Bottom of the lowest band, from local energies, in a tetragonal lattice with space group P4/nmm

A particle in the infinite continuum has H = −∇² + V, where

V = −0.4 C₁ + 0.2 C₂
C₁ = cos z
C₂ = sin x sin z + sin y sin z

The coordinates are the phases bᵢ·r of the cell's reciprocal basis, so ∇² = ∂x² + ∂y² + 0.25∂z², with energies in units of ħ²b₁²/2m. Reciprocal vectors G = (h, j, l) have integer entries, and |G|² = h² + j² + 0.25l². Bound the least energy E₀, which is measured from V's mean.

Bounds are rounded outwards (lower ones down, upper ones up). Percentages come from the printed numbers.

Term by term V ≥ −(0.4×1 + 0.2×2) = −0.8, and subdividing the cell proves V ≥ v = −0.566. To improve on E₀ ≥ −0.566, write H = (∇ + ∇S)†·(∇ + ∇S) + ε, with S real and periodic. Here ε = V + ∇²S − |∇S|² is the local energy of exp(−S). The first term is nonnegative and annihilates exp(−S), so min ε ≤ E₀ ≤ max ε (Barta).

Build S from C₁ and C₂. Each symmetrized wave C below has −∇²C = tC, so its coefficient in ∇Cᵢ·∇Cⱼ is that in CᵢCⱼ times (tᵢ + tⱼ − t)/2.

wave | t | size at most
C₁ | 0.25 | 1
C₂ | 1.25 | 2
C₃ = cos 2z | 1 | 1
C₄ = sin x sin y | 2 | 1
C₅ = sin x sin 2z + sin y sin 2z | 2 | 2
C₆ = sin x sin y cos 2z | 3 | 1
C₇ = cos 2x + cos 2y | 4 | 2
C₈ = cos 2x cos 2z + cos 2y cos 2z | 5 | 2

C₁² = 1/2 + (1/2) C₃, so |∇C₁|² = 1/8 − (1/8) C₃
C₁C₂ = (1/2) C₅, so ∇C₁·∇C₂ = −(1/8) C₅
C₂² = 1/2 − (1/2) C₃ + C₄ − C₆ − (1/4) C₇ + (1/4) C₈, so |∇C₂|² = 5/8 − (3/8) C₃ + (1/4) C₄ + (1/4) C₆ + (3/16) C₇ − (5/16) C₈

For S = s₁C₁ + s₂C₂, ε has mean −0.125 s₁² − 0.625 s₂², and its terms include C₁ times −0.4 − 0.25 s₁ and C₂ times 0.2 − 1.25 s₂.

The coefficients −1.6 and 0.16 would make ∇²S cancel V. Tuned for a term-by-term estimate, S = −0.34 C₁ + 0.16 C₂ gives
ε = −0.03045 − 0.315 C₁ + 0.02405 C₃ − 0.0064 C₄ − 0.0136 C₅ − 0.0064 C₆ − 0.0048 C₇ + 0.008 C₈.
The waves add up to at most 0.4047 in size, so E₀ ≥ −0.436.

Tuned for the true minimum, S = −0.73 C₁ + 0.13 C₂ gives
ε = −0.077175 − 0.2175 C₁ + 0.0375 C₂ + 0.07295 C₃ − 0.004225 C₄ − 0.023725 C₅ − 0.004225 C₆ − 0.00316875 C₇ + 0.00528125 C₈.
At (π/2, π/2, 0), ε ≈ −0.234, and subdivision proves −0.242 ≤ ε ≤ 0.24 everywhere.

Since min ε is concave in S, it can be maximized numerically, and then proved by subdivision. The listed waves join S in order of their terms' sizes in the last ε above. The shortfall is measured from the upper end of −0.205062 ≤ E₀ ≤ −0.205061, which Ritz's method and a Schur complement give in 847 fully symmetric functions (the ground state is positive, so it has that symmetry).

waves in S | rounded coefficients of C₁, C₂ | E₀ ≥ | relative shortfall | time
C₁ and C₂ | −0.73, 0.13 | −0.241 | 18% | 75 ms
+ C₃, C₅ | −0.93, 0.14 | −0.227 | 11% | 0.1 s
+ C₄, C₆, C₇, C₈ | −0.96, 0.15 | −0.2135 | 4.1% | 0.5 s
+ 8 more from the previous row's ε | −1.1, 0.16 | −0.2069 | 0.90% | 0.8 s
+ 16 more from the previous row's ε | −1.2, 0.16 | −0.20546 | 0.19% | 1.8 s

The dual of the first row minimizes the energy over densities subject only to the uncertainty relation ⟨−∇²⟩ ≥ (1/64) ⟨C₁⟩²/⟨1/8 − (1/8) C₃⟩ and those for other mixtures of C₁ and C₂. These means are uncertified:

mean of | relaxed density | ground state
C₁ | 0.70 | 0.70
C₂ | −0.21 | −0.10
−∇² | 0.081 | 0.095

Second-order perturbation theory gives −0.4²×(1/2)/0.25 − 0.2²×(1/2)/1.25 ≈ −0.3360, which is provably too low, by about 64% of |E₀|.